Certified correlations of the spin-1 Heisenberg two-leg ladder

Each cell n ∈ ℤ has spins aₙ and bₙ of length 1 (ħ = 1), and

H = Σₙ [aₙ·aₙ₊₁ + bₙ·bₙ₊₁ + 2 aₙ·bₙ].

Bound the mean of O = aₙ·bₙ, averaged over n, in every ground state, and then other correlations.

Bounds are rounded outwards (lower ones down, upper ones up). Widths come from the printed bounds.

The spectrum of O runs from −2 to 1. A matrix-product state of bond dimension χ = 48 has energy at most U = −5.2196 per cell. A ground state of H is a trial state for H + tΣₙO, so if that operator's energy is at least L(t), then t⟨O⟩ ≥ L(t) − U.

For t = 2, that operator is the sum of the translates of

K = 0.54 a₂·a₃ + 0.46 a₃·a₄ + 0.46 b₁·b₂ + 0.54 b₂·b₃ + 2 a₂·b₂ + 2 a₃·b₃.

The lowest sectors of K begin at −8.537 for total spin 0, −8.630 for 1 and −8.787 for 2. So ⟨O⟩ ≥ (−8.787 + 5.2196)/2 ≥ −1.784.

For t = −1, take

K = 0.54 a₂·a₃ + 0.46 a₃·a₄ + 0.46 b₁·b₂ + 0.54 b₂·b₃ + 0.5 a₂·b₂ + 0.5 a₃·b₃.

The lowest sectors of K begin at −3.283 for total spin 0, −3.621 for 1 and −3.9391 for 2. So ⟨O⟩ ≤ (−3.940 + 5.2196)/(−1) ≤ −1.279.

Averaged over translations, any state's density matrix on the consecutive sites a₁, b₁, a₂, b₂, a₃, b₃, a₄ (written a₁…a₄) has equal marginals on its first and last five spins. Minimizing the energy over all such matrices, at round values of t picked with hindsight from the optimization below, gives:

t | L(t) | ⟨O⟩
−2 | −3.001 | ≤ −1.109
−1 | −3.895 | ≤ −1.324
−0.5 | −4.586 | ≤ −1.267
0.5 | −6.142 | ≥ −1.845
1 | −6.982 | ≥ −1.763
2 | −8.749 | ≥ −1.765

With t optimized for each side, and shown rounded, the interval closes as follows. Each row rests on separate certificates, which are not printed. Widths are fractions of the operator's spectral range.

best cluster tried of each length, by L(0) | L(0) | best t (lower, upper) | ⟨O⟩ | width | time
a₁…b₂ | −6.00001 | 5.95, −1.496 | −1.914 to −0.696 | 41% | 0.05 s
a₁…a₃ | −5.484 | 2.23, −1.007 | −1.813 to −1.066 | 25% | 0.1 s
b₁…a₄ | −5.375 | 1.66, −1.031 | −1.781 to −1.303 | 16% | 0.2 s
a₁…a₄ | −5.340 | 1.369, −0.9254 | −1.755 to −1.326 | 14% | 1 s

Without any U, a₁…a₄ allows −2 to 1; with U = −3.99999 (χ = 1), −2 to −0.522 (valid, but perhaps not optimal); with U = −4.77 (χ = 2), −1.929 to −0.975; with U = −5.138 (χ = 4), −1.805 to −1.246; with U = −5.193 (χ = 8), −1.774 to −1.298.

The same method bounds other means. The last two columns, from the density matrix that gives L(0) and from the trial state, are uncertified.

operator | spectral range | proved on a₁…a₄ | width | at L(0) | trial state
aₙ·aₙ₊₁ | 3 | −1.284 to −0.854 | 14% | −1.109 | −1.022
aₙ·bₙ | 3 | −1.755 to −1.326 | 14% | −1.561 | −1.588
(aₙ·bₙ)² | 3 | 2.333 to 3.306 | 32% | 2.820 | 2.892
bₙ·aₙ₊₁ | 3 | 0.732 to 0.985 | 8.4% | 0.903 | 0.840
(bₙ·aₙ₊₁)² | 3 | 1 to 1.081 | 2.7% | 1.006 | 1.016
bₙ·aₙ₊₂ | 3 | −1.133 to −0.429 | 23% | −0.837 | −0.599
aₙ·aₙ₊₂ | 3 | 0.435 to 0.971 | 18% | 0.811 | 0.587
bₙ·aₙ₊₃ | 3 | 0.191 to 0.986 | 27% | 0.903 | 0.423

These averages over n have consequences. The spins aₙ and bₙ are entangled for at least some n, as −1.326 < −1, the limit for separable states.